Exact dimer ground states of a spin-(½, ½, 3/2) chain with one dimer and a lone spin per cell

Each cell n ∈ ℤ has spins aₙ, bₙ and cₙ of lengths ½, ½ and 3/2 (ħ = 1), in that order. With Tₙ = aₙ + bₙ,

H = D + λV, D = Σₙ 0.5 Tₙ², V = Σₙ [cₙ·Tₙ₊₁ + cₙ·Tₙ + aₙ₊₁·Tₙ].

Singlets on these dimers have energy 0. Bracket the range −λ₋ ≤ λ ≤ λ₊ in which no state is lower.

Bounds are rounded outwards (lower ones down, upper ones up), but values after ≈ are rounded to the nearest. Percentages come from the printed bounds.

If C is a spin, or a sum of spins, outside a dimer of total spin T, and has length at most ℓ, then −r T²/2 ≤ C·T ≤ ℓ T²/2, with r = 1 for ℓ = ½ and ℓ + 1 otherwise, the triplet being the worst case. H ≥ 0 as long as each dimer's term in D pays for its terms in λV.

For λ > 0, the terms of V, grouped by dimer, obey (cₙ₋₁ + cₙ + aₙ₊₁)·Tₙ ≥ −(9/2) Tₙ²/2, so λ₊ ≥ 2/9.

Any state with ⟨λV⟩ < 0 wins once |λ| > ⟨D⟩/|⟨V⟩|. Trial states that gained little or nothing are left out. As a product state that repeats every two cells, couple a₁ with b₁ to a singlet, so that ⟨a₁·b₁⟩ = −3/4; couple c₁ with a₂ to total spin 1, pointing up, so that ⟨c₁·a₂⟩ = −5/4, ⟨cᶻ₁⟩ = 5/4 and ⟨aᶻ₂⟩ = −1/4; likewise c₂ with b₂, pointing up. Per cell this has ⟨D⟩ = 13/32 and ⟨V⟩ = −25/16, so λ₊ ≤ 13/50 ≈ 0.2600. The best state of a finite run, with singlets and unpolarized lone spins elsewhere, gives λ₊ ≤ 1/4 on c₁…c₂ (total spin 2), 0.2432 on c₁…b₃ (2), 0.2407 on c₁…c₃ (5/2) and 0.2402 on c₁…b₄ (5/2). Sharing each term among its copies in a cluster, equally or optimally, gives these lower bounds on λ₊:

best cluster tried of each length | equal shares | optimized | short of 0.2402 by | time
c₁…a₃ | 0.222 | 0.222 | 7.6% | 0.03 s
a₁…c₂ | 0.162 | 0.223 | 7.2% | 0.04 s
c₁…c₃ | 0.221 | 0.2327 | 3.1% | 0.1 s
c₁…a₄ | 0.222 | 0.2339 | 2.6% | 0.3 s
c₁…b₄ | 0.187 | 0.2342 | 2.5% | 1 s
a₁…a₄ | 0.181 | 0.2345 | 2.4% | 6 s

So 0.2345 ≤ λ₊ ≤ 0.2402. The lower bound comes from the row a₁…a₄, and the upper from the finite run c₁…b₄, by separate certificates that are not printed.

For λ < 0, the terms of −V, grouped by dimer, obey −(cₙ₋₁ + cₙ + aₙ₊₁)·Tₙ ≥ −(7/2) Tₙ²/2, so λ₋ ≥ 2/7.

As a product state that repeats every cell, point a₁, b₁, c₁ up. Per cell this has ⟨D⟩ = 1 and ⟨V⟩ = 7/2, so λ₋ ≤ 2/7 ≈ 0.2857. So λ₋ = 2/7 exactly.